Ground-state bootstrap of a soft mode with two components

On the whole of ℝ², with ħ = 1, H = ½(p_x² + p_y²) + V and
  V = −(x² + y²) + (x² + y²)² − 0.25x²y² + 0.1(x² + y²)³ + 3x² + 0.5xy.
Bound the ground energy E₀ on both sides.

Bounds, including derived ones, are rounded outwards (lower ones down, upper ones up). Widths and growth factors come from the printed numbers, and keep two significant digits.

Expanded, V = 0.1x⁶ + 0.3x⁴y² + 0.3x²y⁴ + 0.1y⁶ + x⁴ + 1.75x²y² + y⁴ + 2x² + 0.5xy − y². The ground state is invariant under (x, y) → (−x, −y). The partial derivatives of V are
  V_x = 0.6x⁵ + 1.2x³y² + 0.6xy⁴ + 4x³ + 3.5xy² + 4x + 0.5y
  V_y = 0.6x⁴y + 1.2x²y³ + 0.6y⁵ + 3.5x²y + 4y³ + 0.5x − 2y
Stationarity, ⟨[H, O]⟩ = 0, gives
  O = xp_x: ⟨p_x²⟩ = 0.6⟨x⁶⟩ + 1.2⟨x⁴y²⟩ + 0.6⟨x²y⁴⟩ + 4⟨x⁴⟩ + 3.5⟨x²y²⟩ + 4⟨x²⟩ + 0.5⟨xy⟩
  O = yp_y: ⟨p_y²⟩ = 0.6⟨x⁴y²⟩ + 1.2⟨x²y⁴⟩ + 0.6⟨y⁶⟩ + 3.5⟨x²y²⟩ + 4⟨y⁴⟩ + 0.5⟨xy⟩ − 2⟨y²⟩
  O = xp_y − yp_x: −0.5⟨x³y⟩ + 0.5⟨xy³⟩ + 0.5⟨x²⟩ − 6⟨xy⟩ − 0.5⟨y²⟩ = 0
So E₀ = ⟨ε⟩, with ε = 0.4x⁶ + 1.2x⁴y² + 1.2x²y⁴ + 0.4y⁶ + 3x⁴ + 5.25x²y² + 3y⁴ + 4x² + xy − 2y².

Every state has ⟨O†O⟩ ≥ 0, and the ground state also has ⟨O†[H, O]⟩ ≥ 0, as O cannot lower its energy. For O = ∂_x + W, with a polynomial W, these are ⟨P⟩ ≥ 0 and ⟨N⟩ ≥ 0, where
  P = xV_x + W² − W_x, N = ½V_xx − 2WV_x + 0.5|∇W|², and likewise in the other variables.

From below:
  O = ∂_x + 2.3x + 0.1y + 0.42x³ − 0.02x²y + 0.7xy² + 0.03y³: P₁ = 0.7764x⁶ − 0.0168x⁵y + 1.7884x⁴y² − 0.0028x³y³ + 1.0888x²y⁴ + 0.042xy⁵ + 0.0009y⁶ + 5.932x⁴ − 0.008x³y + 6.716x²y² + 0.278xy³ + 0.006y⁴ + 8.03x² + xy − 0.69y² − 2.3
  O = ∂_y + 0.13x + 0.98y + 0.03x²y − 0.05xy² + 0.44y³: P₂ = 0.6009x⁴y² − 0.003x³y³ + 1.2289x²y⁴ − 0.044xy⁵ + 0.7936y⁶ + 0.0078x³y + 3.5458x²y² + 0.0164xy³ + 4.8624y⁴ − 0.0131x² + 0.8548xy − 2.3596y² − 0.98
  ε − 0.5P₁ − 0.5P₂ = 0.0118x⁶ + 0.0084x⁵y + 0.00535x⁴y² + 0.0029x³y³ + 0.04115x²y⁴ + 0.001xy⁵ + 0.00275y⁶ + 0.034x⁴ + 0.0001x³y + 0.1191x²y² − 0.1472xy³ + 0.5658y⁴ − 0.00845x² + 0.0726xy − 0.4752y² + 1.64
This equals 1.536 + Σ vᵀGv, where the positive pivots of G's Gaussian elimination show that it is a sum of squares:
  v = (y², xy, x², 1), G = [0.5658, −0.0736, 0.01, −0.2376; −0.0736, 0.0991, 0.00005, 0.0363; 0.01, 0.00005, 0.034, −0.004225; −0.2376, 0.0363, −0.004225, 0.104], pivots ≈ 0.57, 0.090, 0.034, 0.0039
  v = (y³, xy², x²y, x³), G = [0.00275, 0.0005, −0.002, 0; 0.0005, 0.04515, 0.00145, −0.01; −0.002, 0.00145, 0.02535, 0.0042; 0, −0.01, 0.0042, 0.0118], pivots ≈ 0.0028, 0.045, 0.024, 0.0087
Hence E₀ ≥ 1.536.

From above:
  O = ∂_x + 3.2x + 0.1y − 0.1xy² − 0.1y³: N₃ = 0.12x⁶y² + 0.12x⁵y³ + 0.24x⁴y⁴ + 0.24x³y⁵ + 0.12x²y⁶ + 0.12xy⁷ − 3.84x⁶ − 0.12x⁵y − 6.88x⁴y² + 0.56x³y³ − 3.14x²y⁴ + 0.58xy⁵ − 24.1x⁴ − 0.8x³y − 19.78x²y² + 0.26xy³ + 0.45y⁴ − 19.6x² − 4.02xy + 1.3y² + 7.125
  O = ∂_y + 3.1y + 0.1x²y + 0.1xy²: N₄ = −0.12x⁶y² − 0.12x⁵y³ − 0.24x⁴y⁴ − 0.24x³y⁵ − 0.12x²y⁶ − 0.12xy⁷ − 4.42x⁴y² − 0.7x³y³ − 8.24x²y⁴ − 0.8xy⁵ − 3.72y⁶ + 0.305x⁴ − 0.08x³y − 19.56x²y² + 0.42xy³ − 23.295y⁴ + 2.06x² − 2.48xy + 18.4y² + 3.805
  −ε − 0.16N₃ − 0.16N₄ = 0.2144x⁶ + 0.0192x⁵y + 0.608x⁴y² + 0.0224x³y³ + 0.6208x²y⁴ + 0.0352xy⁵ + 0.1952y⁶ + 0.8072x⁴ + 0.1408x³y + 1.0444x²y² − 0.1088xy³ + 0.6552y⁴ − 1.1936x² + 0.04xy − 1.152y² − 1.7488
This equals −2.23 + Σ vᵀGv:
  v = (y², x², 1), G = [0.8752, 0.8622, −0.626; 0.8622, 0.9912, −0.6668; −0.626, −0.6668, 0.4812], pivots ≈ 0.88, 0.14, 0.016
  v = (y³, xy², x²y, x³, y, x), G = [0.1952, 0.0176, 0.04, 0.004, −0.11, −0.036; 0.0176, 0.5408, 0.0072, 0.04, −0.0184, −0.21; 0.04, 0.0072, 0.528, 0.0096, −0.13, 0.073; 0.004, 0.04, 0.0096, 0.2144, −0.0026, −0.092; −0.11, −0.0184, −0.13, −0.0026, 0.1, 0.02; −0.036, −0.21, 0.073, −0.092, 0.02, 0.14], pivots ≈ 0.20, 0.54, 0.52, 0.21, 0.016, 1.8×10⁻⁴
Hence E₀ ≤ 2.23.

Give weight 1 to x and y and weight 3 to each momentum. Both conditions, for all O up to a total weight, and stationarity, for products of two such O, form a semidefinite program in the moments. Its least and greatest ⟨H⟩ bound E₀, and its duals are checked exactly. The width between the bounds is relative to the zero-point energy, E₀ − min V ≈ 1.91.

constraints | free moments | lower | upper | width | seconds
⟨V⟩ with position moments only | 15 | −0.2489 | none | — | 0.02
weight 3, without ⟨O†[H, O]⟩ ≥ 0 | 14 | 1.55 | none | — | 0.03
weight 3 (12 operators) | 19 | 1.55 | 2.05 | 0.26 | 0.06
weight 4 (21 operators) | 34 | 1.6584 | 1.682 | 0.012 | 0.1
weight 5 (33 operators) | 52 | 1.66138 | 1.66192 | 2.8×10⁻⁴ | 0.3
weight 6 (51 operators) | 70 | 1.66150752 | 1.6615093 | 9.3×10⁻⁷ | 1
weight 7 (75 operators) | 97 | 1.66150755 | 1.66150756 | 5.2×10⁻⁹ | 4

Trial states give E₀ ≤ 1.6696 (Hartree product) and E₀ ≤ 1.66150756 (44 oscillator states a variable). The bootstrap's upper bound passes the first at weight 5.

With constraints left out at weight 5, each bound's distance from the opposite end of the best interval, [1.66150755, 1.66150756], grows by the factor in brackets:

restriction | lower | upper
no O above weight 3 mixes variables | 1.6572 (×34) | 1.721 (×140)
⟨O†O⟩ only without momenta | 1.21 (×3500) | 1.735 (×180)
⟨O†[H, O]⟩ ≥ 0 only to weight 4, stationarity kept | 1.6604 (×8.7) | 1.6628 (×3.1)
no O of weight 5 acts on x | 1.66083 (×5.3) | 1.6648 (×8.0)
no O of weight 5 acts on y | 1.6585 (×24) | 1.682 (×50)

The same constraints bound other means. The further columns are uncertified.

mean of | certified at weight 5 | a loose optimum at weight 3, without ⟨O†[H, O]⟩ ≥ 0 | Hartree product state
x² | [0.18157, 0.18165] | 0.18 | 0.18
y² | [0.3158, 0.3173] | 0.42 | 0.31
xy | [−0.01156, −0.01143] | −0.020 | 0 within 10⁻⁴
x⁴ | [0.09458, 0.09470] | 0.090 | 0.093
p_x² | [1.38997, 1.39047] | 1.42 | 1.40

The covariance of x and y is in [−0.01156, −0.01143], so they are anticorrelated. O = −0.1x + y + 0.01x³ − 0.06x²y + 0.03xy² has zero mean, ⟨O[H, O]⟩ ≤ 0.4928 and ⟨O²⟩ ≥ 0.3124, so E₁ − E₀ ≤ 1.578 (diagonalization gives 1.546). The harmonic approximation min V + ½Σω, with min V ≈ −0.249 and ω ≈ 2.09, 2.42, gives 2.006, which is provably too high.